First hole band in a continuum model of twisted bilayer WS₂ at 4.5°, with a 40 meV bias

Take a moiré period of 4.0 nm and a mass of 0.4 mₑ, rounded so that a wave p = (h, j), in reciprocal vectors 60° apart, costs 313|p|² = 313(h² + hj + j²) meV. Summing over g = (1, 0), (−1, 1), (0, −1), and with illustrative couplings, one valley's holes see −42 Σ cos(g·r + 108°) + 20 in layer 1 and −42 Σ cos(g·r − 108°) − 20 in layer 2. Tunnelling out of layer 2 multiplies by −24 Σ exp(iq·r), over q = (−1/3, −1/3), (2/3, −1/3), (−1/3, 2/3). Bloch vector k has p = k + G + K in layer 1 and k + G − K in layer 2, with K = (1/3, 1/3). G is any reciprocal vector. With bands E₁(k) ≤ E₂(k) ≤ …, bound the first one's width W and the gap Δ = min E₂ − max E₁, and test whether the band is topological.

Bounds not marked as approximate are rounded outwards (lower ones down, upper ones up), scaled squared distances up and margins down. Percentages and bounds on W and Δ come from the printed numbers.

The potential is at least −143.3 and the tunnelling at most 72 in norm, so H ≥ 313|p|² − 215.3. Using that on the waves beyond a cutoff, in the Schur complement, gives a lower matrix to set against Ritz's. At Γ and ±K, combine each wave with its turns by 120°, which takes (1, 0) to (−1, 1), and by 240°, weighted by 1, ωᵐ and ω²ᵐ, with ω = exp(2πi/3). H conserves this rotation index m, and the waves with |p|² ≤ 1/3 give these small matrices:

k | m | layer: diagonal entry | size of coupling | lowest level ≤ | with more waves
Γ | 0 | 1: 313/3 + 20 − 42 cos 108° ≈ 137.31; 2: 313/3 − 20 − 42 cos 108° ≈ 97.31 | 48 | 65.4 | [63.5, 63.6]
Γ | 1 | 1: 313/3 + 20 − 42 cos 228° ≈ 152.44; 2: 313/3 − 20 − 42 cos 228° ≈ 112.44 | 24 | 101.2 | [92.2, 92.3]
Γ | 2 | 1: 313/3 + 20 − 42 cos 348° ≈ 83.25; 2: 313/3 − 20 − 42 cos 348° ≈ 43.25 | 24 | 32.1 | [28.2, 28.3]
K | 0 | 1: 313/3 + 20 − 42 cos 108° ≈ 137.31; 2: −20 | 24√3 | −30.3 | [−38.1, −38.0]
K | 1 | 1: 313/3 + 20 − 42 cos 348° ≈ 83.25 | – | 83.3 | [72.7, 72.8]
K | 2 | 1: 313/3 + 20 − 42 cos 228° ≈ 152.44 | – | 152.5 | [139.2, 139.3]
−K | 0 | 1: 20; 2: 313/3 − 20 − 42 cos 108° ≈ 97.31 | 24√3 | 1.9 | [−4.8, −4.7]
−K | 1 | 2: 313/3 − 20 − 42 cos 348° ≈ 43.25 | – | 43.3 | [33.8, 33.9]
−K | 2 | 2: 313/3 − 20 − 42 cos 228° ≈ 112.44 | – | 112.5 | [102.4, 102.5]

In the whole zone |k| ≤ 1/√3, and one lower matrix serves for all levels below 74 if the omitted waves lie higher:

waves | omitted waves at least | upper − lower for E₁ and E₂ at the corners
24 | 313(√(13/3) − 1/√3)² − 215.3 ≈ 493 | up to about 0.81
42 | 313(√(19/3) − 1/√3)² − 215.3 ≈ 962 | up to about 0.0095

The rotations and a mirror with complex conjugation leave 1/6 of the zone, a triangle with corners Γ = (0, 0), K′ = (2/3, −1/3) and K = (1/3, 1/3) (K′ is equivalent to −K). Cut it into cells, and let μ ≤ E₁ be the lower matrix's least eigenvalue. For any point c, μ − 313|k − c|² is concave in k, so its least value at the corners bounds the whole cell. With rounded entries, four triangles give E₁ ≥ −41.6:

corners | μ there | c | 313 × squared distance to c | least difference
Γ, (1/3, −1/6), (1/6, 1/6) | 28.2, 7.4, −15.5 | (0.18, 0.15) | 25.7, 23.6, 0.1 | −16.2
(1/6, 1/6), (1/3, −1/6), K | −15.5, 7.4, −38.1 | (0.33, 0.23) | 12.9, 48.9, 3.5 | −41.6
(1/3, −1/6), (1/2, 0), K | 7.4, −17.5, −38.1 | (0.33, 0.23) | 48.9, 13.4, 3.5 | −41.6
(1/3, −1/6), K′, (1/2, 0) | 7.4, −4.8, −17.5 | (0.54, −0.09) | 20.2, 14.0, 2.0 | −19.5

From above, freeze each cell's lowest state at its centre. Its energy is convex in k, so the corners prove E₁ ≤ 41.5:

corners | frozen state's energy there
Γ, (1/6, −1/12), (1/6, 1/6) | 41.5, 26.3, −5.7
(1/6, −1/12), (1/3, −1/6), (1/6, 1/6) | 25.7, 18.0, −5.0
(1/6, 1/6), (1/3, −1/6), K | −14.7, 30.6, −34.2
(1/3, −1/6), K′, K | 20.1, 34.1, −13.9

E₂ is bounded from below like E₁, after adding to the lower matrix a large multiple of the projector on the centre's lowest state, which has rank one. Conversely, E₁ ≤ −38.087 at K, E₁ ≥ 28.284 at Γ and E₂ ≤ 24.748 at (9/16, −1/8), found by the bisection below, so Δ ≤ −3.536 and W ≥ 66.371. The slack is the distance to that, as a share of it. Now bisect the worst cell repeatedly, each half keeping its parent's bound if that is better. Here the corner values and distances aren't rounded.

triangles, at most | min E₁ ≥ | max E₁ ≤ | min E₂ ≥ | W ≤ | slack | time
4 | −41.6 | 41.5 | 14.5 | 83.1 | 25% | 0.1 s
16 | −38.10 | 28.60 | 23.64 | 66.70 | 0.50% | 0.6 s
64 | −38.094 | 28.286 | 24.728 | 66.380 | 0.014% | 2.1 s

So 66.371 ≤ W ≤ 66.380 and −3.558 ≤ Δ ≤ −3.536 meV. The bands overlap in energy, so these bounds don't show that band 1 is separate, or decide its Chern number.

As the phase varies from its 108°, these are the lowest state's m and the least margin by which it lies below the next:

phase | Γ | K | −K
10° | 0, by 82 | 0, by 137 | 0, by 96
40° | 0, by 52 | 0, by 141 | 0, by 91
70° | 0, by 10 | 0, by 128 | 0, by 61
100° | 2, by 27 | 0, by 113 | 0, by 41
130° | 2, by 49 | 0, by 109 | 0, by 36
160° | 2, by 25 | 0, by 118 | 0, by 44

So bands 1 and 2 touch at Γ between 70 and 100°.